Weighted clusters for the spin-1 Heisenberg model on a bond-depleted checkerboard lattice, J = (1, 0.2, 1)

Spins 1 sit on an infinite checkerboard lattice with 1/6 of its bonds removed. Its 2D cell has four sites (A1, A2, B1, B2), and A2(−1,0) is A2 shifted by (−1,0) cells. Each cell's ten bonds form three symmetry classes:
class 1, J₁ = 1: A1–A2, A1–A2(−1,0) (making chains)
class 2, J₂ = 0.2: A1–B1, A1–B1(−1,−1), A2–B2, A2–B2(1,−1) (making chains)
class 3, J₃ = 1: A1–B2, A1–B2(0,−1), A2–B1, A2–B1(0,−1) (making chains)
H = Σ J Sᵢ·Sⱼ counts each bond once, with ħ = 1. Bound the ground-state energy per site, e.

Bounds are rounded outwards (lower ones down, upper ones up), and a tiny safety margin can shift even round values. Gaps and percentages come from the printed numbers.

Let c₁, c₂, c₃ be the means of ⟨S·S⟩ over each class. Then e = 0.5 c₁ + 0.2 c₂ + c₃. Adding angular momenta shows 2c₃ ≥ −3 on a two-arm star (A1, B2, B2(0,−1)), c₁ + 2c₃ ≥ −4 on a three-arm star (A1, A2, B2, B2(0,−1)) and c₁ + c₂ + c₃ ≥ −3 on a triangle (A1, A2, B2). Multiplying by 0.1, 0.3 and 0.2 and summing gives e ≥ −2.1000.

Any state bounds e from above. These repeat a unit along the given cell vectors, perhaps with commuting or disjoint gates on top, so that interval arithmetic can evaluate them on the infinite lattice.
optimized unit | repeated by | e ≤
four unentangled spins | (1,0) (0,1) | −1.3 + 10⁻⁶
four spins with 10 commuting gates exp(−iθSᶻSᶻ), one a bond, in local axes | (1,0) (0,1) | −1.5722
two 10-site clusters | (1,0) (0,5) | −1.5349
two 10-site clusters joined by five 3-site gates | (2,−3) (1,1) | −1.6210

For Anderson's cluster bound, spread one cell's total couplings, 2 for c₁, 0.8 for c₂ and 4 for c₃, over the matching terms in a cluster, to make an operator W. Averaged over its symmetry copies, ⟨W⟩ = 4e in the ground state, so e ≥ λ/4 for its lowest eigenvalue λ. The weights can be tuned, and other terms added with weights that cancel over equivalent places, since neither changes that average. These are six of 49 clusters tried with tuned weights, each the best trade-off of bound and simplicity in its size range, except V, picked as a weaker contrast:
I, a triangle with one of its nine neighbours: A1, A2, B2, B2(0,−1)
II, A1 with four of its six neighbours: A1, A2, A2(−1,0), B2, B2(0,−1)
III, a class-2 bond with five of its seven neighbours: A1, B1, A2, B2, A2(−1,0), B2(0,−1), A2(0,1)
IV, a class-2 bond with six of its seven neighbours: A1, B1, A2, B2, A2(−1,0), B2(0,−1), A2(0,1), A1(1,1)
V, a class-1 bond with four of its eight neighbours and two further sites: A1, A2, B1, B2, B1(0,−1), B2(0,−1), A1(0,−1), A2(0,−1)
VI, a triangle with six of its nine neighbours: A1, A2, B1, B2, A1(1,0), B1(0,−1), A2(0,1), A1(1,1), B2(0,−1)

The table has certified lower bounds on e, with the number of free weights in brackets. The gap is from a row's best bound to the best trial state's energy, relative to that energy's magnitude, 1.6210.
cluster | sites | bonds by class | equal weights | tuned weights | added pair terms | added four-site terms | gap | seconds
I | 4 | 1+1+2 | −1.8001 | −1.8001 (1) | −1.8001 (2) | none free | 11% | 0.1
II | 5 | 2+2+2 | −1.7219 | none free | none free | none free | 6.2% | <0.1
III | 7 | 2+3+4 | −1.7977 | −1.7033 (6) | −1.7028 (16) | −1.7028 (22) | 5.0% | 0.7
IV | 8 | 3+4+4 | −1.8502 | −1.7032 (8) | −1.7016 (22) | −1.7015 (34) | 5.0% | 4
V | 8 | 2+4+6 | −1.8467 | −1.7851 (4) | −1.7850 (10) | −1.7850 (13) | 10% | 1
VI | 9 | 3+4+5 | −1.8183 | −1.7038 (9) | −1.6976 (38) | not run | 4.7% | 20
On VI, tuned weights close 58% of the gap from −1.8183 and added pair terms 3.1%. The 7 sites of III beat the 8 of V by 0.0822.

Number the sites of III from 1 to 7. Each row's terms share its weight evenly.
for | terms | equal weight | mean in a ground state of that W | tuned weight
c₁ | 1–3 | 1 | −1.027 | 0.96
c₁ | 1–5 | 1 | −1.277 | 1.04
c₂ | 1–2 | 4/15 | 0.526 | −0.5
c₂ | 3–4 | 4/15 | 0.799 | 0.67
c₂ | 5–6 | 4/15 | 1.000 | 0.63
c₃ | 1–4 | 1 | −1.272 | 1.78
c₃ | 1–6 | 1 | −1.277 | 1.74
c₃ | 2–3 | 1 | −1.345 | 0.22
c₃ | 2–7 | 1 | −1.614 | 0.26
Equal weights let c₃ be −1.614 on 2–7 but −1.272 on the equivalent 1–4. Tuning gives these two terms the weights 0.26 and 1.8, and both means become −1.370 in a mixture of the tuned W's lowest states. For total Sᶻ = 1, 2, 3, 4, 5, W's lowest levels are −6.8133, −6.8133, −6.8133, −6.0281, −4.9747, and no other sector goes below the least of them. With these rounded weights, interval Cholesky factorization proves W ≥ −6.8134, so e ≥ −1.7034. The table's −1.7033 comes from a separate certificate, with the weights tuned to seven decimals.

The best lower bound is the table's entry for VI with added pair terms, whose certificate isn't printed. So −1.6976 ≤ e ≤ −1.6210, which is 0.3210 to 0.3976 below the unentangled state's −1.3.
uncertified mean | optimum of cluster VI | best trial state | difference × coefficient in e
c₁ | −1.0060 | −1.0008 | 0.0026
c₂ | 0.8418 | 0.7838 | −0.0116
c₃ | −1.3630 | −1.2774 | 0.0856
The last column adds up to 0.0766, which is cluster VI's gap.

Retuning cluster IV, without added terms, at other values of J₂ gives these bounds, beside its uncertified means:
J₂ | e ≥ | c₁ | c₂ | c₃
−0.4 | −2.2560 | −1.16 | 0.96 | −1.29
−0.2 | −2.0656 | −1.13 | 0.94 | −1.31
0 | −1.8797 | −1.09 | 0.91 | −1.33
0.4 | −1.6139 | −0.40 | −0.13 | −1.36
0.6 | −1.6843 | −0.22 | −0.55 | −1.25
1 | −2.0001 | 0.15 | −1.04 | −1.04
Used as a trial state at another J₂, the original ground state has energy e + (c₂)(J₂ − 0.2), which can't be below that row's bound. Since e ≤ −1.6210, J₂ = 0.4 gives c₂ ≥ (−1.6139 + 1.6210)/0.2 ≥ 0.035.